Moment hierarchy for the spin-1/2 Heisenberg model on a three-coordinated cubic net, J = (1, −0.5)

Spins 1/2 sit on an infinite three-coordinated cubic net. Its 3D cell has twelve sites (A1 to A12), and A12(0,0,1) is A12 shifted by (0,0,1) cells. Each cell's 18 bonds form two symmetry classes:
class 1, J₁ = 1: A1–A4, A2–A12(0,0,1), A3–A10(0,−1,0), A5–A9(−1,−1,0), A6–A7, A8–A11(1,0,1) (making dimers)
class 2, J₂ = −0.5: A1–A2, A1–A3, A2–A5, A3–A5, A4–A6, A4–A8, A6–A9, A7–A10, A7–A12, A8–A9, A10–A11, A11–A12 (making squares)
H = Σ J Sᵢ·Sⱼ counts each bond once, with ħ = 1. Bound the ground-state energy per site, e.

Bounds and proved ranges are rounded outwards (lower ends down, upper ends up), and a tiny safety margin can shift even round values. Gaps and percentages come from the printed numbers.

Let c₁, c₂ be the means of ⟨S·S⟩ over each class. Then e = 0.5 c₁ − 0.5 c₂. Adding angular momenta shows c₁ ≥ −3/4 on a bond and −c₂ ≥ −1/4 on a bond. Multiplying by 0.5 and 0.5 and summing gives e ≥ −0.5000.

Any state bounds e from above. These repeat a unit along the given cell vectors, perhaps with commuting or disjoint gates on top, so that interval arithmetic can evaluate them on the infinite lattice.
optimized unit | repeated by | e ≤
24 unentangled spins | (1,1,0) (1,0,1) (0,1,1) | −0.25 + 10⁻⁶
24 spins with 36 commuting gates exp(−iθSᶻSᶻ), one a bond, in local axes | (1,1,0) (1,0,1) (0,1,1) | −0.375 + 10⁻⁶
one 16-site and one 8-site cluster | (1,1,0) (1,0,1) (0,1,1) | −0.3863
one 16-site and one 8-site cluster joined by three 4-site gates | (1,1,0) (1,0,1) (0,1,1) | −0.3863

The matrix ⟨P†Q⟩ over any list of operators is positive semidefinite in every state. A ground state averaged over symmetries keeps its energy, so entries can be equated under translations and 48 point operations, and many vanish or coincide by spin symmetries and time reversal. Optimizing over the remaining entries, or moments, is a semidefinite program, whose dual certificate is verified in interval arithmetic. The list is centred on A1, with 1 included, and reach is the sum of an operator's sites' distances from the centre, in bonds. For example, with A1, A4, A2 as sites 0 to 2, the matrix's real part, summed over components, includes
P \ Q | S₀ | S₁ | S₂ | iS₀×S₁ | iS₀×S₂
S₀ | 3/4 | c₁ | c₂ | −c₁ | −c₂
S₁ | c₁ | 3/4 | ⟨S₁·S₂⟩ | c₁ | 0
S₂ | c₂ | ⟨S₁·S₂⟩ | 3/4 | 0 | c₂
iS₀×S₁ | −c₁ | c₁ | 0 | 3/8 − (1/2)c₁ | (1/2)⟨S₁·S₂⟩
iS₀×S₂ | −c₂ | 0 | c₂ | (1/2)⟨S₁·S₂⟩ | 3/8 − (1/2)c₂

rung | operators added (how many) | moments | e ≥ | relative gap to −0.3863 | uncertified c₁, c₂ | seconds
1 | Sᵢ to reach 1 (4) | 4 | −0.7501 | 94% | −0.75, 0.75 | <0.1
2 | Sᵢ to reach 7 (120) | 166 | −0.7501 | 94% | −0.75, 0.75 | 0.2
3 | Sᵢ·Sⱼ on bonds to reach 7 (33) | 218 | −0.4544 | 18% | −0.70, 0.21 | 0.3
4 | Sᵢ×Sⱼ on bonds to reach 11 (96) | 545 | −0.3988 | 3.2% | −0.70, 0.10 | 1
5 | rank-2 SᵢSⱼ on bonds to reach 7 (33) | 545 | −0.3988 | 3.2% | −0.70, 0.10 | 1
6 | products of spins two steps apart to reach 4 (60) | 970 | −0.3976 | 2.9% | −0.70, 0.09 | 2
7 | three-spin products to reach 4 (40) | 1395 | −0.3968 | 2.7% | −0.71, 0.09 | 4
8 | Sᵢ to reach 8 (173); Sᵢ·Sⱼ on bonds to reach 15 (213); Sᵢ×Sⱼ on bonds to reach 15 (213); rank-2 SᵢSⱼ on bonds to reach 15 (213); products of spins two steps apart to reach 6 (114); three-spin products to reach 8 (112) | 4042 | −0.3967 | 2.7% | −0.71, 0.09 | 63
Rank 2 is the symmetric traceless part of the tensor product, and pairs two steps apart get all three products. Three-spin products live on connected triples, as Sᵢ(Sⱼ·Sₖ) and Sᵢ·(Sⱼ×Sₖ). The levels of a bond require −c₂ ≥ −0.25, but rungs 1 and 2 have −0.75 and −0.75. Rung 3 has −0.21.

Starting from rung 7's −0.3968, each group of operators is either dropped or extended by one shell, and the extensions' gains were used to choose rung 8:
operators | e ≥ if dropped | next reach (how many) | moments | e ≥ if extended
Sᵢ | −0.3998 | 8 (173) | 1639 | −0.3968
Sᵢ·Sⱼ on bonds | −0.3968 | 9 (57) | 1478 | −0.3968
Sᵢ×Sⱼ on bonds | −0.4010 | 13 (147) | 1696 | −0.3968
rank-2 SᵢSⱼ on bonds | −0.3968 | 9 (57) | 1478 | −0.3968
products of spins two steps apart | −0.3970 | 6 (114) | 1701 | −0.3968
three-spin products | −0.3976 | 5 (52) | 1501 | −0.3968
Dropping Sᵢ×Sⱼ on bonds costs most, 0.0042 or 40% of that rung's gap. Adding Sᵢ·Sⱼ on bonds gained 0.2957 at first, but none of that is lost by dropping them now.

Rung 8 raises the −0.5000 worked out above to −0.3967, with a separate certificate that isn't printed. So −0.3967 ≤ e ≤ −0.3863, which is 0.1363 to 0.1467 below the unentangled state's −0.25. Quantum Monte Carlo on 768 sites at temperature 1/40 gives an uncertified −0.3963 ± 0.0001, 3.8% of the way from the lower bound to the upper. Minimizing and maximizing a mean under rung 7 and e ≤ −0.3863 bounds it too.
symmetry-averaged mean | rung 8, uncertified | best trial state | proved range
c₁ | −0.708 | −0.730 | −0.747 to −0.620
c₂ | 0.086 | 0.043 | 0.026 to 0.153
S·S on A1–A5 (2 steps) | 0.036 | not run | −0.068 to 0.137
S·S on A1–A6 (2 steps) | −0.092 | not run | −0.173 to −0.027
S·S on A1–A9 (3 steps) | −0.034 | not run | −0.153 to 0.065
S·S on A1–A7 (3 steps) | 0.080 | not run | 0.021 to 0.153
S·S on A1–A10 (4 steps) | 0.018 | not run | not run

At other values of J₂, rung 7 and a state with commuting gates, its repeating unit and angles chosen afresh for each row, give these bounds, beside the rung's uncertified means:
J₂ | e ≥ | e ≤ | relative gap | c₁ | c₂ | S·S on A1–A5
−1.1 | −0.4842 | −0.4568 | 6.0% | −0.54 | 0.19 | 0.17
−0.9 | −0.4479 | −0.4194 | 6.8% | −0.59 | 0.17 | 0.14
−0.7 | −0.4182 | −0.3892 | 7.5% | −0.66 | 0.13 | 0.08
−0.3 | −0.3830 | −0.3749 | 2.2% | −0.73 | 0.05 | 0.01
−0.1 | −0.3760 | −0.3749 | 0.29% | −0.75 | 0.02 | 0.001
0.3 | −0.3844 | −0.3749 | 2.5% | −0.73 | −0.07 | 0.02